Anisotropic two-mode Rabi model with a Stark term and a Kerr term: which of two sectors lies lower

A doublet (σz = ±1, σ₊ = σ₋† = |↑⟩⟨↓|) couples to untruncated oscillators a and b. In units of a's quantum,
H = a†a + 1.5b†b + 0.1σz + 0.25σz a†a + 0.02a†²a² + 0.4(abσ₊ + a†b†σ₋) + 0.2(a†b†σ₊ + abσ₋).
E₁ is the lowest energy among the states that H connects to |0,0,↓⟩ (no quanta in a, none in b), and E₂ the same for |1,0,↑⟩. Enclose E₂ − E₁.

Bounds are rounded outwards (lower ones down, upper ones up), and pivots are rounded down. Gaps come from the printed numbers.

First sector. abσ₊ annihilates |0,0,↓⟩, and a†b†σ₊ and a†b†σ₋ alternately generate |0,0,↓⟩, |1,1,↑⟩, |2,2,↓⟩, |3,3,↑⟩, |4,4,↓⟩, …. In this chain d(n) = ⟨n|H|n⟩ and β(n) = ⟨n−1|H|n⟩², counting sites from 0.
|2j,2j,↓⟩: d(2j) = 2j + 1.5(2j) − 0.1 − 0.25(2j) + 0.02(2j)(2j−1) = 0.08j² + 4.46j − 0.1, β(2j) = 0.16(2j)².
|2j+1,2j+1,↑⟩: d(2j+1) = (2j+1) + 1.5(2j+1) + 0.1 + 0.25(2j+1) + 0.02(2j+1)(2j) = 0.08j² + 5.54j + 2.85, β(2j+1) = 0.04(2j+1)².
Thus d = −0.1, 2.85, 4.44, 8.47, 9.14, 14.25, 14, 20.19, … and β = 0, 0.04, 0.64, 0.36, 2.56, 1, 5.76, 1.96, ….

Second sector. abσ₋ annihilates |1,0,↑⟩, and a†b†σ₋ and a†b†σ₊ alternately generate |1,0,↑⟩, |2,1,↓⟩, |3,2,↑⟩, |4,3,↓⟩, |5,4,↑⟩, ….
|2j+1,2j,↑⟩: d(2j) = (2j+1) + 1.5(2j) + 0.1 + 0.25(2j+1) + 0.02(2j+1)(2j) = 0.08j² + 5.54j + 1.35, β(2j) = 0.04(2j+1)(2j).
|2j+2,2j+1,↓⟩: d(2j+1) = (2j+2) + 1.5(2j+1) − 0.1 − 0.25(2j+2) + 0.02(2j+2)(2j+1) = 0.08j² + 4.62j + 2.94, β(2j+1) = 0.16(2j+2)(2j+1).
Thus d = 1.35, 2.94, 6.97, 7.64, 12.75, 12.5, 18.69, 17.52, … and β = 0, 0.32, 0.24, 1.92, 0.8, 4.8, 1.68, 8.96, ….

In the first sector, ψ = (50, −4, 1) has Σψ² = 2517 and Σdψ² = −250 + 45.6 + 4.44 = −199.96, and the links subtract 2(200√0.04 + 4√0.64) ≥ 86.4, so ⟨H⟩ ≤ (−199.96 − 86.4)/2517 ≤ −0.113. For any weight q > 0, a link can lower the energy by at most qψ(n)² + (β/q)ψ(n−1)², by a completed square. So H ≥ diag R, with R(n) = d(n) − q(n) − β(n+1)/q(n+1) and q(0) = 0. In the second sector, q(2j) = 1.25(2j+1) and q(2j+1) = 1.25(2j+2) give, for n ≥ 1,
R(2j) = 0.08j² + 5.54j + 1.35 − 1.25(2j+1) − 0.128(2j+1) = 0.08j² + 2.784j − 0.028,
R(2j+1) = 0.08j² + 4.62j + 2.94 − 1.25(2j+2) − 0.032(2j+2) = 0.08j² + 2.056j + 0.376.
Beyond site 3, R(n) ≥ R(5) = 4.808 ≥ x = 1.164, so there the pivots of H − x, eliminated inwards by p(n) = d(n) − x − β(n+1)/p(n+1), are at least q(n). From q(4) = 6.25, rounding down:
p(3): 6.476 − 0.8/6.25 → 6.348
p(2): 5.806 − 1.92/6.348 → 5.503
p(1): 1.776 − 0.24/5.503 → 1.732
p(0): 0.186 − 0.32/1.732 → 0.001
All are positive, so E₂ ≥ 1.164 > −0.113 ≥ E₁.

Conversely, for E₂, ψ = (50, −16, 1) has Σψ² = 2757 and Σdψ² = 3375 + 752.64 + 6.97 = 4134.61, and the links subtract 2(800√0.32 + 16√0.24) ≥ 920.7, so ⟨H⟩ ≤ (4134.61 − 920.7)/2757 ≤ 1.166. For E₁, q(2j) = 2(2j) and q(2j+1) = 2(2j+1) give
R(2j) = 0.08j² + 4.46j − 0.1 − 2(2j) − 0.02(2j+1) = 0.08j² + 0.42j − 0.12,
R(2j+1) = 0.08j² + 5.54j + 2.85 − 2(2j+1) − 0.08(2j+2) = 0.08j² + 1.38j + 0.69.
Beyond site 3, R(n) ≥ R(4) = 1.04 ≥ x = −0.116, and from q(4) = 8:
p(3): 8.586 − 2.56/8 → 8.266
p(2): 4.556 − 0.36/8.266 → 4.512
p(1): 2.966 − 0.64/4.512 → 2.824
p(0): 0.016 − 0.04/2.824 → 0.001
Hence 1.277 ≤ E₂ − E₁ ≤ 1.166 + 0.116 = 1.282.

With more digits, and the two gaps' sum relative to the splitting of about 1.28:
last site kept | E₁ | E₂ | both gaps/splitting | decided | time
1 | [−0.11427, −0.11349] | [1.1631, 1.1693] | 0.0055 | yes | 9 ms
2 | [−0.1141756, −0.1141661] | [1.16509, 1.16538] | 2.3e-4 | yes | 8 ms
3 | [−0.11417292, −0.11417265] | [1.1651595, 1.1651641] | 3.8e-6 | yes | 7 ms
So 1.2793321 ≤ E₂ − E₁ ≤ 1.2793371 from the last row, against 1.45 without the coupling. The last row's upper states have ⟨a†a⟩ ≈ 0.00531, ⟨b†b⟩ ≈ 0.00531 and ⟨σz⟩ ≈ −0.990, against ⟨a†a⟩ ≈ 1.10, ⟨b†b⟩ ≈ 0.0980 and ⟨σz⟩ ≈ 0.807 (uncertified).

With the couplings scaled by λ:
λ | E₂ − E₁
0.25 | [1.43, 1.44]
0.5 | [1.40, 1.41]
0.75 | [1.35, 1.36]
1 | [1.27, 1.28]
1.25 | [1.19, 1.20]
1.5 | [1.09, 1.10]
2 | [0.885, 0.886]